A one-dimensional complex A₃B₂ with contact forces

The real line holds three bosons A of mass 1 and charge −1 and two bosons B of mass 5 and charge 1. H = Σpᵢ²/2mᵢ + Σgᵢⱼδ(xᵢ − xⱼ) over ten pairs (ħ = 1), with the charges' products g(AA) = 1, g(AB) = −1 and g(BB) = 1. Is A₃B₂ stable, and where is the bottom E of its spectrum?

Decimal bounds are rounded outwards (lower ones down, upper ones up). Percentages come from the printed bounds.

A pair of reduced mass μ has the cusp exp(−κ|x|), with κ = −μg: κ(AA) = −1 × 1/2 = −1/2, κ(AB) = 1 × 5/6 = 5/6 and κ(BB) = −1 × 5/2 = −5/2. So AB is bound at −½ × 5/6 × 1 = −5/12.

Hall–Post: the internal kinetic energy is the sum of the pairs' relative ones with weights (mᵢ + mⱼ)/13, and each weight divides that pair's energy. Dropping the AA and BB repulsion leaves E ≥ −6 × (5/12)/(6/13) = −65/12 ≥ −5.4167.

Barta: E is at least the least Hψ/ψ of any positive ψ. The product ψ of the ten cusps cancels every δ, and decays in each gap at the rate a = Σκ of the pairs spanning it. With vᵢ = −∂ᵢ ln ψ/mᵢ, the six orderings up to reflection have
ordering | a | v | Hψ/ψ = −Σ½mv²
AAABB | 2/3, 7/3, 5, 0 | −2/3, −5/3, −8/3, 1, 0 | −2/9 − 25/18 − 32/9 − 5/2 = −23/3
AABAB | 2/3, 7/3, −1, 0 | −2/3, −5/3, 2/3, −1, 0 | −2/9 − 25/18 − 10/9 − 1/2 = −29/9
AABBA | 2/3, 7/3, −1, 2/3 | −2/3, −5/3, 2/3, −1/3, 2/3 | −2/9 − 25/18 − 10/9 − 5/18 − 2/9 = −29/9
ABAAB | 2/3, −1, −1, 0 | −2/3, 1/3, 0, −1, 0 | −2/9 − 5/18 − 1/2 = −1
ABABA | 2/3, −1, −1, 2/3 | −2/3, 1/3, 0, −1/3, 2/3 | −2/9 − 5/18 − 5/18 − 2/9 = −1
BAAAB | 0, −1, −1, 0 | 0, 1, 0, −1, 0 | −1/2 − 1/2 = −1
The least value, in AAABB, proves E ≥ −23/3 ≥ −7.6667. The rate between AB and A₂B is −1, so ψ is not normalizable and is no trial state.

The v need not be a gradient. Squaring ∂ᵢ + mᵢvᵢ proves E ≥ −max Σ½mv² whenever the separation speeds of two neighbours, before and after their exchange, add up to at least −2g: −2 for AA, 2 for AB and −2 for BB. The optimum rounds to this, with v reversed and negated in mirror images.
ordering | v | Σ½mv²
AAABB | −0.01, −0.59, −1.59, 0.43, 0 | 1.9004
AABAB | −0.38, −1.38, −0.17, −0.19, 0.55 | 1.87095
AABBA | −0.34, −1.34, 0.33, −0.21, 1.05 | 1.88935
ABAAB | −0.95, −0.37, 0.42, −0.58, 0.58 | 1.8909
ABABA | −1.17, −0.33, 0, 0.33, 1.17 | 1.9134
BAAAB | −0.42, 1, 0, −1, 0.42 | 1.882
In AABBA, for instance, AA has 2 × (−1) = −2, AB has 1.67 + 0.33 = 2 with ABABA, BB has 2 × (−0.54) = −1.08 and BA has 1.26 + 0.74 = 2 with AABAB. Hence E ≥ −1.9134.

For an upper bound, let the rate in a gap depend freely on the two groups that it separates: a = 0.8 for A–A₂B₂, 1.7 for B–A₃B, 2.2 for A₂–AB₂, 1 for AB–A₂B and 4.1 for B₂–A₃.
ordering | probability, rounded to sum to 1 | v | Σ½mv² | contacts Σga
AAABB | 0.0289 | −0.8, −1.4, −1.9, 0.48, 0.34 | 3.970 | 0.8 + 2.2 − 4.1 + 1.7 = 0.6
AABAB | 0.1187 | −0.8, −1.4, 0.24, −0.7, 0.34 | 1.978 | 0.8 − 2.2 − 1 − 1.7 = −4.1
AABBA | 0.2523 | −0.8, −1.4, 0.24, 0.04, 0.8 | 1.768 | 0.8 − 2.2 + 1 − 0.8 = −1.2
ABAAB | 0.2612 | −0.8, −0.04, 0, −0.7, 0.34 | 0.8580 | −0.8 − 1 + 1 − 1.7 = −2.5
ABABA | 0.2775 | −0.8, −0.04, 0, 0.04, 0.8 | 0.6480 | −0.8 − 1 − 1 − 0.8 = −3.6
BAAAB | 0.0614 | −0.34, 0.7, 0, −0.7, 0.34 | 1.068 | −1.7 + 1 + 1 − 1.7 = −1.4
The unrounded entries give E ≤ −1.2446, and sums of 3, 8 and 24 such functions, with identical particles told apart and then symmetrized, give −1.2776, −1.3570 and −1.3776 (7.1 s).

Against E ≤ −1.3776, relative gaps are 293% for Hall–Post, 457% for Barta and 37% for the unrounded v, whose bound is −1.8915 (20 ms). Dropping the AA repulsion lowers that to −3.126. Dropping the BB repulsion lowers that to −2.126.

The same bound on the fragments gives thresholds of at least −1.5775 for A + A₂B₂, at least −1.0323 for AB + A₂B, at least −1.0037 for A₂ + AB₂, at least −0.7264 for B + A₃B and 0 for B₂ + A₃. The upper bound is not below the value for A + A₂B₂, so stability is left open.